The order of 3 forms of C₆H₈BN, by two-sided energy bounds

A. 2-Borylaniline, C₆H₈BN, is the planar ring C(NH₂)–C(BH₂)–CH–CH–CH–CH, numbered 1 to 6 in that order, with N7 on C1 and B8 on C2. The ring atoms lie on a circle in the yz plane, with z pointing from its centre to C1 and numbers increasing from +z towards +y, and outside bonds are radial (120° angles within substituents). It has C1–C2 = 1.45, C2–C3 = 1.42, C3–C4 = 1.39, C4–C5 = 1.40, C5–C6 = 1.39, C6–C1 = 1.41, C1–N7 = 1.36, C2–B8 = 1.53, N–H = 1.01, B–H = 1.19 and C–H = 1.09 Å. Its state is the lowest ¹A′ in Cs, from π₁² π₂² π₃² π₄².
B. 3-Borylaniline, C₆H₈BN, is the planar ring C(NH₂)–CH–C(BH₂)–CH–CH–CH, numbered 1 to 6 in that order, with N7 on C1 and B8 on C3. The ring atoms lie on a circle in the yz plane, with z pointing from its centre to C1 and numbers increasing from +z towards +y, and outside bonds are radial (120° angles within substituents). It has C1–C2 = 1.41, C2–C3 = 1.41, C3–C4 = 1.41, C4–C5 = 1.40, C5–C6 = 1.40, C6–C1 = 1.41, C1–N7 = 1.38, C3–B8 = 1.54, N–H = 1.01, C–H = 1.09 and B–H = 1.19 Å. Its state is the lowest ¹A′ in Cs, from π₁² π₂² π₃² π₄².
C. 4-Borylaniline, C₆H₈BN, is the planar ring C(NH₂)–CH–CH–C(BH₂)–CH–CH, numbered 1 to 6 in that order, with N7 on C1 and B8 on C4. The ring atoms lie on a circle in the yz plane, with z pointing from its centre to C1 and numbers increasing from +z towards +y, and outside bonds are radial (120° angles within substituents). Its bonds, and their symmetric copies, are C1–C2 = 1.42, C2–C3 = 1.39, C3–C4 = 1.42, C1–N7 = 1.37, C4–B8 = 1.53, N–H = 1.01, C–H = 1.09 and B–H = 1.19 Å. Its state is the lowest ¹A₁ in C₂v, from π₁² π₂² π₃² π₄².

At each geometry Ĥ is the Coulomb Hamiltonian of 8 π electrons (48 more are frozen) in 8 orbitals: the highest occupied π orbitals of restricted Hartree–Fock in cc-pVDZ, and the virtual combinations that complete the STO-3G π space by largest overlap. Its rounded integrals define a finite-basis problem, not the continuum one. Bound the energy differences, in mEh, from k Lanczos steps on each Hartree–Fock (HF) determinant. Bounds are rounded outwards. Widths are taken from the printed bounds; other table entries, intermediate steps and diagnostics use unrounded values.

As exceptions, Ritz differences, bounds on differences and percentages based on them come from bounds that are already rounded. The percentage after “at least” is rounded down.

Count each spectrum from its own HF energy (−311.014 Eh for A), so that the first Lanczos element is a₁ = 0. Later diagonal elements are a_k, and off-diagonal ones b_k. β is the second level rounded down, proved by an untimed Cholesky factorization of the whole matrix with its lowest state lifted. Percentages are the largest uncertified weights of excitations.
form | HF energy | states | second level | β | largest part of b₁² | b₁ | a₂ | b₂
A | 0 | 1764 | 68% π₄ → π₅ | 147 | 7.3% π₃ π₄ → π₅ π₆ | 222.66 | 905.73 | 396.72
B | 4.24716 | 1764 | 53% π₄ → π₅ | 154 | 8.1% π₃ π₄ → π₅ π₆ | 225.64 | 875.76 | 400.91
C | −2.94205 | 924 | 82% π₄ → π₅ | 201 | 12% π₃² → π₆² | 222.56 | 901.97 | 395.14

The lowest Ritz value U is an upper bound, and Temple's U − σ²/(β − U) a lower one. Lehmann's, the best from the same moments, is the lowest level after adding the diagonal element that makes β an eigenvalue. Take k = 2. For C, U = 901.97/2 − √(901.97²/4 + 222.56²) ≈ −51.93, with the residual σ = 395.14×51.93/√(222.56² + 51.93²) = 89.79, so Temple gives −51.93 − 89.79²/252.93 ≈ −84. Lehmann's extra element is 201 + 395.14²/(901.97 − 201 + 222.56²/201) = 365.8, which gives −78.7. For A, U = 905.73/2 − √(905.73²/4 + 222.66²) ≈ −51.78, with the residual σ = 396.72×51.78/√(222.66² + 51.78²) = 89.86, so Temple gives −51.78 − 89.86²/198.78 ≈ −93. Lehmann's extra element is 147 + 396.72²/(905.73 − 147 + 222.66²/147) = 290.6, which gives −86.4.

To enclose the difference between A and C (uncertified, 2.911), start from that of the HF energies, add a bound on the first one's correlation energy, and subtract the opposite bound on the second's. The correlation energies shown use Lehmann's bound:
k | ms | correlation, C | correlation, A | Ritz difference (no bound) | Temple | Lehmann | width/difference
1 | 10 | [−246.5, 0] | [−337.3, 0] | 2.9 | [−334.4, 249.5] | [−334.4, 249.5] | 200
2 | 16 | [−78.7, −51.9] | [−86.4, −51.7] | 3.1 | [−37.6, 35.1] | [−31.6, 30.0] | 21
3 | 20 | [−64.8, −58.6] | [−66.9, −58.5] | 3.04 | [−9.0, 12.1] | [−5.4, 9.3] | 5.0
4 | 24 | [−61.9, −60.2] | [−62.4, −60.2] | 2.94 | [−0.3, 5.4] | [0.7, 4.7] | 1.4
6 | 31 | [−60.94, −60.78] | [−61.03, −60.82] | 2.90 | [2.54, 3.21] | [2.69, 3.07] | 0.13
8 | 38 | [−60.883, −60.855] | [−60.923, −60.891] | 2.91 | [2.842, 2.986] | [2.874, 2.935] | 0.021
10 | 45 | [−60.875, −60.869] | [−60.908, −60.901] | 2.91 | [2.897, 2.928] | [2.903, 2.917] | 0.0048
12 | 52 | [−60.874, −60.872] | [−60.905, −60.903] | 2.91 | [2.908, 2.916] | [2.909, 2.914] | 0.0017

Against the uncertified −60.87 and −60.90, the printed upper bounds at k = 4 are off by 0.67 and 0.7, which cancel to 0.03 in their difference. In the enclosure they add, along with Lehmann's 1.03 and 1.5, to 3.9 before its own rounding. The first row to prove that A lies above C is k = 4. Correlation within this space lowers the difference by at least 0.95%.

form | largest weights (uncertified) | correlation, k = 12 | above C | kJ/mol | CCSD(T), kJ/mol
A | 92% RHF | [−60.905, −60.903] | [2.909, 2.914] | [7.63, 7.66] | 3.6
B | 91% RHF | [−64.545, −64.543] | [3.516, 3.521] | [9.23, 9.25] | 15.2
C | 92% RHF and 1.4% π₃² → π₆² | [−60.874, −60.872] | 0 | 0 | 0

The last column, uncertified, correlates the valence electrons in all of cc-pVDZ. It puts A 53% below the middle of its interval, an effect of the small space that the bounds do not cover.